Is there a gap in a weighted Fredkin chain?

Each site of an infinite chain has the states |u⟩, |d⟩, and H = Σhᵢ, where hᵢ acts on 3 consecutive sites as P₁ + P₂ + P₃, with orthogonal projectors on
P₁: |udu⟩ − 2|uud⟩
P₂: 2|dud⟩ − 3|udd⟩
P₃: the span of |duu⟩, |ddu⟩
Bound Δ, the infimum of the positive spectrum over all finite defects and domain walls between zero-energy states.

All bounds are rounded outwards (lower ones down, upper ones up). The percentage width comes from the printed bounds, as does the percentage after “at least”, which is rounded down.

The moves conserve the count N(d). Up to period 3, the repeating patterns on which no term acts are u and d.

Upper bounds. H maps a finite defect in such patterns only to other shapes and positions of it, and any positive level among these is at least Δ (z is the Bloch phase per step, tried at ±1). A search of hundreds of defects for low levels gave these examples:
- …uuu d uuu… only hops, in steps of 1. On it 5H = 10 − 2z − 2z⁻¹. At z = 1 this is 6/5.
- …ddd u ddd… only hops, in steps of 1. On it 13H = 26 − 6z − 6z⁻¹. At z = 1 this is 14/13.
- …uuu ddd… reaches more than 1000 shapes. Keeping 3, 10, 40, 200, 1000 of them, always adding the narrowest neighbour (widths up to 3, 5, 7, 9, 11), and minimizing ⟨H²⟩/⟨H⟩, which ignores zero modes, gives Δ ≤ 0.927, 0.7651, 0.76178, 0.76175, 0.76175.

On 4 sites, h₁+h₂ splits the strings on which it acts into connected classes:
uuud uudu uduu: [[4,−2,0], [−2,5,−2], [0,−2,6]]/5, eigenvalues 2/5, 1, 8/5
uudd udud: [[97,−56], [−56,33]]/65, characteristic polynomial 65x² − 130x + 1, eigenvalues (65 − 8√65)/65, (65 + 8√65)/65
uddu duud dudu: [[110,0,−30], [0,117,−26], [−30,−26,33]]/65, characteristic polynomial (x − 2)(65x² − 130x + 29), eigenvalues (65 − 6√65)/65, (65 + 6√65)/65, 2
uddd dudd ddud: [[9,−6,0], [−6,13,−6], [0,−6,17]]/13, characteristic polynomial (x − 1)(169x² − 338x + 81), eigenvalues (13 − 2√22)/13, 1, (13 + 2√22)/13
duuu (and 1 more with this spectrum): 1
dduu: 2

On 5 sites, h₁+h₂+h₃ has these lowest classes:
uuuud uuudu uuduu uduuu: [[4,−2,0,0], [−2,5,−2,0], [0,−2,10,−2], [0,0,−2,6]]/5, characteristic polynomial (x − 1)(25x³ − 100x² + 112x − 32), eigenvalues 0.439, 1, 1.28, 2.28
uuudd uudud uuddu uduud ududu: [[97,−56,0,0,0], [−56,85,0,−26,0], [0,0,162,0,−56], [0,−26,0,130,−26], [0,0,−56,−26,46]]/65, eigenvalues 0.259, 0.497, 1.92, 2.45, …
uuddd ududd uddud duudd dudud: [[97,−56,0,0,0], [−56,78,−30,0,0], [0,−30,130,0,−30], [0,0,0,162,−56], [0,0,−30,−56,53]]/65, eigenvalues 0.276, 0.464, 1.90, 2.45, …
udddu duddu dduud ddudu: [[110,−30,0,0], [−30,130,0,−30], [0,0,182,−26], [0,−30,−26,98]]/65, characteristic polynomial 845x⁴ − 6760x³ + 19372x² − 23408x + 10032, eigenvalues 1.06, 1.56, 2.44, 2.94
udddd duddd ddudd dddud: [[9,−6,0,0], [−6,13,−6,0], [0,−6,26,−6], [0,0,−6,17]]/13, characteristic polynomial (x − 1)(169x³ − 676x² + 721x − 162), eigenvalues 0.306, 1, 1.32, 2.37
duuuu (and 1 more with this spectrum): 1

A short certificate, checked exactly, is M = 0.3{h₁,h₂} + 0.2{h₂,h₃} + 0.5{h₃,h₄} + 0.4{h₁,h₃} + 0.6{h₂,h₄} + {h₁,h₄} + ΣᵢΣ_P aᵢ(P) Pᵢ ≥ 0, where h = ΣP:
projector | a₁, a₂, a₃, a₄ | 1 − Σa
P₁ | 0, 0.15, 0.3, 0.2 | 0.35
P₂ | 0.13, 0.25, 0.25, 0.02 | 0.35
P₃ | 0.1, 0.3, 0.23, 0.02 | 0.35
The anticommutators have total weight 1 at each distance up to 3, as in H², and farther terms commute and have products ≥ 0. So the translates of M add up to at most H² − 0.35H, and Δ ≥ 0.35.

Lower bounds. Let εₘ be the least nonzero level of m consecutive terms with open ends. Terms more than 2 apart commute, so their products are ≥ 0, and ‖h‖ ≤ 1. Squaring the block and adding its translates, as Knabe did, then gives Δ ≥ (mεₘ − 2²)/(m − 2), which no length below makes positive. More flexibly, a semidefinite program makes Σᵢⱼhᵢhⱼ/(m − |i − j|) − γΣhᵢ/m + Y⊗1 − 1⊗Y ≥ 0 on the block, where Y acts on the excited states of m − 1 terms, within each class of strings that they connect. Over all translates Y cancels and only distant products are missing, so H² ≥ γH and Δ ≥ γ.
m | largest matrix | εₘ ≥ | in the class of | unknowns in Y | γ | seconds
3 | 5 | 0.2594 | uuudd | 24 | 0.182 | 0.05
4 | 9 | 0.3059 | uuuddd | 74 | 0.690 | 0.08
5 | 14 | 0.3082 | udddddd | 230 | 0.710 | 0.1
6 | 28 | 0.3082 | uddddddd | 762 | 0.7585 | 0.4
7 | 48 | 0.3082 | udddddddd | 2576 | 0.76130 | 4
8 | 90 | 0.3082 | uddddddddd | – | not run | 0.08
9 | 165 | 0.3082 | udddddddddd | – | not run | 0.2

What mattered at m = 6. Each version of that inequality is limited by a worst block state (uncertified), whose products at distance 0, 1, … add up to about the best γ, in units of its energy. With Y = 0 it has 37, 59, 4, <1, ≈0, ≈0% of its energy on successive terms, whereas Y forces equal shares.
version | % of its energy in the leading parts of h | products by distance | γ
Y = 0 | P₂: 90, P₃: 10 | 1.000, −0.956, 0.162, ≈0, ≈0, ≈0 | 0.206
no products beyond distance 2 | P₃: 64, P₂: 27, P₁: 9 | 1.000, −0.228, −0.579 | 0.193
full | P₁: 55, P₂: 37, P₃: 8 | 1.000, −0.394, −0.249, 0.360, 0.014, 0.028 | 0.7585

So 0.76130 ≤ Δ ≤ 0.76175, a width of 0.059% of the upper bound. The level ε₉ ≤ 0.3083, with 37, 58, 5, <1, ≈0, ≈0, ≈0, ≈0, ≈0% of its energy on successive terms, lies at least 59% below Δ: the ends put it inside the bulk gap.